Sums of squares for the gap of a 4-state chain with a matrix-product ground state

On an infinite chain with the states |0⟩, |1⟩, |2⟩, |3⟩, Ω has amplitudes ⋯A(s₁)A(s₂)⋯, where
A(0) = [[0,1,0], [0,0,0], [1,0,0]]
A(1) = [[0,0,1], [0,0,0], [0,0,0]]
A(2) = [[1,0,0], [0,0,0], [0,0,0]]
A(3) = [[0,1,0], [0,0,−1], [0,0,0]]
In H = Σhᵢ, each h projects 2 adjacent sites on the kernel of their density matrix in Ω. Bound the bulk gap Δ.

All bounds are rounded outwards (lower ones down, upper ones up). The percentage width comes from the printed bounds.

The nonzero entries of A(s₁)A(s₂) give the 2-site states that occur in Ω:
(1,1): |10⟩ + |22⟩
(1,2): |20⟩ + |23⟩
(1,3): −|03⟩ + |21⟩ − |33⟩
(2,1): −|30⟩
(3,1): |02⟩
(3,2): |00⟩ + |03⟩
(3,3): |01⟩
They span 7 of 16 dimensions. Products of length 3 span all 3×3 matrices and 4 sites have exactly 9 zero-energy states. So on any longer stretch those differ only by their end indices, and Ω is the infinite chain's only one. The range of h, split into the parts P that it does not mix, is the orthogonal complement, spanned by these orthogonal vectors (squared norms in brackets):
P₁: φ₁ = |11⟩ (1); φ₂ = |12⟩ (1); φ₃ = |13⟩ (1); φ₄ = |31⟩ (1); φ₅ = |32⟩ (1)
P₂: φ₆ = |21⟩ + |33⟩ (2); φ₇ = 2|00⟩ − 2|03⟩ − |21⟩ + |33⟩ (10)
P₃: φ₈ = |10⟩ − |22⟩ (2)
P₄: φ₉ = |20⟩ − |23⟩ (2)

The transfer map E(X) = ΣA(s)XA(s)ᵀ is [[1,2,1], [0,0,1], [1,0,0]] on X₁₁,X₂₂,X₃₃ and [[0,−1,0], [0,0,0], [1,0,0]] on X₁₂,X₂₃,X₃₁ (likewise transposed). From x⁶(x − 2)(x² + x + 1) = 0 its top eigenvalue is λ = 2, with left eigenvector L = diag(1, 1, 1) and right R = diag(4, 1, 2). The next in modulus is 1.00e^(±0.67πi), so the correlation length is 1.44.

Upper bound. Superpose, with phases zˣ = e^(ikx), the states in which site x has B in place of A, where B(0) = e₂₃ + 3e₃₁, B(1) = 0, B(2) = 2e₁₁, B(3) = 4e₂₃ in matrix units eᵢⱼ. A term of H feels only the copies with B under it, and each φ with N ≠ 0 contributes:
φ | N = ⟨φ|BA + zAB⟩ | tr(N†LNR)/‖φ‖²
φ₆ | (2+4z)e₁₃ | 20 + 16 cos k
φ₇ | (−2−2z)e₁₃ + 2e₂₁ | 16/5 + (8/5) cos k
φ₈ | (−2+z)e₁₁ | 10 − 8 cos k
The sum 166/5 + (48/5) cos k, over λ²tr(LR) = 28, is the energy per site: 71/70 at k = 2π/3. Less their component 6/7 along Ω, copies 0,1,2,3 sites apart overlap by 265/49, −50/49, −93/98, 143/196, and the Fourier sum of all overlaps is the squared norm per site, 457/49. So Δ ≤ 0.109. The single mode Σₓe^(ikx)(Oₓ − ⟨O⟩)Ω with O = |0⟩⟨0| and k = π gives 3/10. Optimizing B on 1, 2, 3 sites (27, 108, 432 parameters, 0.7 s) gives Δ ≤ 0.103, 0.0849, 0.0831 at k = 2π/3.

Lower bounds. Let εₘ be the least nonzero level of m consecutive terms with open ends. Terms more than 1 apart commute, so their products are ≥ 0, and ‖h‖ ≤ 1. Squaring the block and adding its translates, as Knabe did, then gives Δ ≥ (mεₘ − 1)/(m − 1), which no length below makes positive. More flexibly, a semidefinite program makes Σᵢⱼhᵢhⱼ/(m − |i − j|) − γΣhᵢ/m + Y⊗1 − 1⊗Y ≥ 0 on the block, where Y acts on the excited states of m − 1 terms, within each class of strings that they connect. Over all translates Y cancels and only distant products are missing, so H² ≥ γH and Δ ≥ γ.
m | largest matrix | εₘ ≥ | unknowns in Y | γ | seconds
2 | 14 | 0.0679 | 10 | fails (≈ −0.58) | 0.04
3 | 37 | 0.0662 | 148 | fails (≈ −0.0082) | 0.1
4 | 112 | 0.0692 | 1837 | 0.0603 | 4
5 | 402 | 0.0702 | – | not run | 0.4

What mattered at m = 4. Each version of that inequality is limited by a worst block state (uncertified), whose products at distance 0, 1, … add up to about the best γ, in units of its energy. With Y = 0 it has ≈0, ≈0, 50, 50% of its energy on successive terms, whereas Y forces equal shares.
version | % of its energy in the leading parts of h | products by distance | γ
Y = 0 | P₂: 50, P₄: 50, the rest: <1 | 1.000, −1.226, ≈0, ≈0 | none
no products beyond distance 1 | P₃: 49, P₂: 43, P₁: 5, P₄: 3 | 1.000, −1.167 | none
full | P₃: 51, P₂: 45, P₄: 2, P₁: 2 | 1.0000, −1.0405, 0.0973, 0.0036 | 0.0603
The best trial state puts 2, 45, 51, 2% of its energy in P₁, P₂, P₃, P₄.

So 0.0603 ≤ Δ ≤ 0.0831, a width of 27% of the upper bound. A ring of 7 sites has gap 0.0995 (uncertified), but these bounds are for the infinite chain.